Band minimum with anisotropic spin–orbit coupling, in an oblique lattice with plane group p2

A spin-½ particle in the infinite plane has H = p² + 0.3 p₁σy − 0.15 p₂σx + V, where p₁ and p₂ are the components of −i∇ along ∇x and across it (on the side of ∇y), and

V = 0.2 C₁ − 0.2 C₂
C₁ = cos x
C₂ = cos(x − y)

The coordinates are the phases bᵢ·r of the cell's reciprocal basis, so ∇² = ∂x² + 0.5∂x∂y + 1.25∂y², with energies in units of ħ²b₁²/2m. Reciprocal vectors G = (h, j) have integer entries, and |G|² = h² + 0.5hj + 1.25j². Bound its least energy E₁ over all Bloch vectors. Γ is the point k = 0.

Bounds are rounded outwards (lower ones down, upper ones up), and squared distances are rounded up. Percentages come from the printed numbers.

Term by term, V ≥ v = −(0.2×1 + 0.2×1) = −0.4. First bound E₀, the least energy of p² + V, whose eigenfunction is positive and so fully symmetric.

function | t = p² | mean square
f₁ = 1 | 0 | 1
f₂ = cos x | 1 | 1/2
f₃ = cos y | 1.25 | 1/2
f₄ = cos(x − y) | 1.75 | 1/2
f₅ = cos 2x | 4 | 1/2
f₆ = cos(2x − y) | 4.25 | 1/2

C₁f₁ = f₂
C₂f₁ = f₄
Vf₁ = 0.2 f₂ − 0.2 f₄
C₁f₂ = (1/2) f₁ + (1/2) f₅
C₂f₂ = (1/2) f₃ + (1/2) f₆
Vf₂ = 0.1 f₁ − 0.1 f₃ + 0.1 f₅ − 0.1 f₆

Orthogonal to f₁ and f₂, p² + V ≥ t + v ≥ 1.25 − 0.4 = 0.85. So E = −0.035 is a lower bound if the Schur complement of p² + V − E on f₁ and f₂ is nonnegative. Each other function lowers that by at most the product of its couplings over t + v − E, which leaves [[a, b], [b, c]], with
a = 0.035 − 0.02/1.385 ≥ 0.0205
c = 0.5175 − 0.005/0.885 − 0.005/3.635 − 0.005/3.885 ≥ 0.5091
b = 0.1
As a > 0 and ac ≥ b², E₀ ≥ −0.035. From above, f₁ + u f₂ has energy (0.2 u + 0.5 u²)/(1 + 0.5 u²), and u = −0.2 gives E₀ ≤ −0.019. More functions give −0.03117 ≤ E₀ ≤ −0.03116.

Without V the least energy is min [p² − 0.3 |p|] = −0.0225, so E₁ ≥ −0.4225. Multiplying the minimizing spinor plane wave by that eigenfunction gives E₁ ≤ E₀ − 0.0225 ≤ −0.0536. Completing squares, H = (p₁ + 0.15σy)² + (p₂ − 0.075σx)² − 0.028125 + V. A gauge field, even a matrix one, can't bring the kinetic energy below that of the spinor's modulus, so this diamagnetic inequality gives E₁ ≥ E₀ − 0.028125 ≥ −0.0593. Or give a share s of p² to the spin terms and the rest to V, and add the two parts' least energies. These rows include the best of s = 0.1, 0.2, …, 0.9:

s | spin part ≥ | lattice part ≥ | E₁ ≥
0.3 | −0.0750 | −0.0442 | −0.1192
0.5 | −0.0450 | −0.0609 | −0.1059
0.7 | −0.0322 | −0.0960 | −0.1282

V's symmetries, with the spin turned to match, and time reversal leave 1/2 of the zone, a polygon with corners (5/38, −10/19), (−5/38, 10/19), (23/38, −8/19), (15/38, 8/19) and (15/38, −11/19). Keep 82 spinor waves, and use H ≥ p² − 0.3 |p| − 0.4 on the rest, with |p| ≥ |G| − max |k|, in a Schur complement at energy 0.5, to get a lower matrix. Cut the domain into cells, and let μ be the lower matrix's least eigenvalue at k, which is at most the lowest band there. For any point c, μ − |k − c|² is concave in k, so its least value at the corners bounds the whole cell. With rounded entries, eight triangles give E₁ ≥ −0.0634:

corners | μ there | c | squared distance to c | least difference
(0, 0), (−5/38, 10/19), (15/76, 4/19) | −0.0334, 0.1790, −0.0010 | (0.05, 0.09) | 0.0149, 0.2314, 0.0488 | −0.0524
(5/38, −10/19), (0, 0), (5/19, −1/19) | 0.1790, −0.0334, −0.0421 | (0.15, −0.09) | 0.2424, 0.0259, 0.0167 | −0.0634
(5/38, −10/19), (23/38, −8/19), (5/19, −1/19) | 0.1790, 0.2050, −0.0421 | (0.24, −0.13) | 0.2296, 0.1862, 0.0090 | −0.0511
(5/38, −10/19), (23/38, −8/19), (15/38, −11/19) | 0.1790, 0.2050, 0.2050 | (0.35, −0.48) | 0.0555, 0.0771, 0.0121 | 0.1235
(15/76, 4/19), (−5/38, 10/19), (15/38, 8/19) | −0.0010, 0.1790, 0.2050 | (0.2, 0.21) | 0.0001, 0.1826, 0.1142 | −0.0036
(5/19, −1/19), (0, 0), (15/76, 4/19) | −0.0421, −0.0334, −0.0010 | (0.15, 0.01) | 0.0142, 0.0234, 0.0573 | −0.0583
(5/19, −1/19), (15/76, 4/19), (15/38, 8/19) | −0.0421, −0.0010, 0.2050 | (0.26, 0.01) | 0.0049, 0.0480, 0.2571 | −0.0521
(5/19, −1/19), (23/38, −8/19), (15/38, 8/19) | −0.0421, 0.2050, 0.2050 | (0.3, 0) | 0.0058, 0.2506, 0.2506 | −0.0479

Ritz's value at about (0.150, 0.001), found by the bisection below, gives E₁ ≤ −0.053775. The slack is the distance to the best upper bound, as a share of E₀ − E₁ ≈ 0.0226. Now bisect the worst cell repeatedly, each half keeping its parent's bound if that is better. Here the corner values and distances aren't rounded.

method | E₁ ≥ | slack | time
diamagnetic | −0.0593 | 24% | –
sharing, s = 0.5 | −0.1059 | 231% | –
three triangles | −0.1610 | 474% | 12 ms
eight triangles | −0.0595 | 25% | 45 ms
30 triangles | −0.053797 | 0.097% | 0.2 s
120 triangles | −0.053776 | 0.0044% | 0.8 s

So −0.053776 ≤ E₁ ≤ −0.053775. At Γ the band is at least −0.0334, so the minimum isn't there. The spin terms gain between 1.00 and 1.01 times what they do without V. At other couplings:

spin–orbit terms times | E₀ − E₁ | without V | a near-best k
0.5 | [0.0056, 0.0057] | 0.0056 | (0.08, 0.0003)
1 | [0.0226, 0.0227] | 0.0225 | (0.15, 0.0005)
1.5 | [0.0508, 0.0509] | 0.0506 | (0.22, 0.0004)